Three charged spinless bosons on a sphere around a monopole

Three charged spinless bosons move on a continuous sphere of radius R = 2 bohr, pierced evenly by five flux quanta (all Landau levels, no Zeeman term). In units of R and ħ²/mR², and with kinetic momenta π, H = Σ½πᵢ² + ΣV over three pairs, with V = 2/r along the chord r. E is the lowest level with L = 15/2.

Bounds are rounded outwards (lower ones down, upper ones up). Gaps come from the printed numbers.

Shells l = 5/2, 7/2, 9/2, 11/2, … have energies 1.25, 4.75, 9.25, 14.75, … This symmetry first occurs in the configuration (5/2)³, and has 1, 1, 2, 2, 1, 4, 2, … multiplets at kinetic energies 3.75, 7.25, 10.75, 11.75, 14.25, 15.25, 17.25, … So r ≤ 2 gives E ≥ 3.75 + 3 × 1 = 6.75.

In Legendre polynomials 1/r = ΣPₖ and r = 4/3 − (4/5)P₁ − (4/21)P₂ − (4/45)P₃ − (4/77)P₄ − … By exchange symmetry and angular momentum J, that state and the first of some other symmetries have these numbers of pairs.
pair | J | ⟨1/r⟩ = ⟨P₀⟩ + ⟨P₁⟩ + … | ⟨r⟩ | L = 15/2 | L = 11/2 | L = 9/2 | L = 7/2
(5/2)², symmetric | 1 | 1 − 31/49 + 23/98 − 11/294 − 1/294 + … = 130/231 | 1800/1001 | 0 | 0 | 0 | 9/7
(5/2)², symmetric | 3 | 1 − 11/49 − 29/196 + 79/1764 + 19/1764 + … = 1105/1617 | 1.5366 | 0 | 14/9 | 13/6 | 2/3
(5/2)², symmetric | 5 | 1 + 25/49 + 25/196 + 25/1764 + 1/1764 + … = 4199/2541 | 0.89959 | 3 | 13/9 | 5/6 | 22/21
For L = 15/2, first order is 3.75 + 2 × (4.9575), so E ≤ 13.665. Bazley's V ≥ Π(ΠV⁻¹Π)⁻¹Π, with Π projecting on this configuration, puts 1/⟨r⟩ for ⟨1/r⟩, giving 3.75 + 2 × (3.3349) ≈ 10.420, but the untouched levels start at 7.25, so only that much is proved.

Projecting V + c on all products under a kinetic cut leaves the others above cut − 3c. For example 1/(V + 16.2) ≈ 0.0554 − 0.00487P₁ − 0.00401P₂ − 0.00339P₃ − … Against Rayleigh–Ritz there, relative to the Coulomb shift 7.32:
cut | multiplets | c | lower | upper | gap | time
10.75 | 2 | 0 | 10.546 | 11.519 | 13% | 5 ms
15.25 | 7 | 1.3 | 10.825 | 11.230 | 5.5% | 10 ms
19.75 | 16 | 2.8 | 10.900 | 11.144 | 3.3% | 20 ms
25.25 | 33 | 4.7 | 10.939 | 11.113 | 2.4% | 50 ms
33.25 | 70 | 7.3 | 10.971 | 11.090 | 1.6% | 0.11 s
44.25 | 146 | 11 | 10.990 | 11.079 | 1.2% | 0.47 s
59.75 | 294 | 16.2 | 11.005 | 11.072 | 0.92% | 1.5 s
At the last cut c = 0 would give 10.956. Altogether 11.005 ≤ E ≤ 11.072. In the trial state's main configurations, the projected (and trial) state has weight 0.679 (0.659) in (5/2)³, 0.291 (0.304) in (5/2)²(7/2), 0.011 (0.013) in (5/2)²(9/2), 0.009 (0.011) in (5/2)(7/2)² and 0.004 (0.005) in (5/2)(7/2)(9/2), and its pairs average P₁ ≈ 0.177 (0.167), P₂ ≈ −0.113 (−0.119) and P₃ ≈ −0.044 (−0.046).

The same method encloses those other symmetries' lowest levels.
symmetry | first in | first order | lowest level | against E
L = 11/2 | (5/2)³ | 3.75 + 2 × (1.0630 + 2.3869) ≈ 10.650 | [9.592, 9.662] | 1.343 to 1.480 below
L = 9/2 | (5/2)³ | 3.75 + 2 × (1.4806 + 1.3771) ≈ 9.465 | [8.727, 8.755] | 2.250 to 2.345 below
L = 7/2 | (5/2)³ | 3.75 + 2 × (0.7236 + 0.4556 + 1.7312) ≈ 9.571 | [8.778, 8.820] | 2.185 to 2.294 below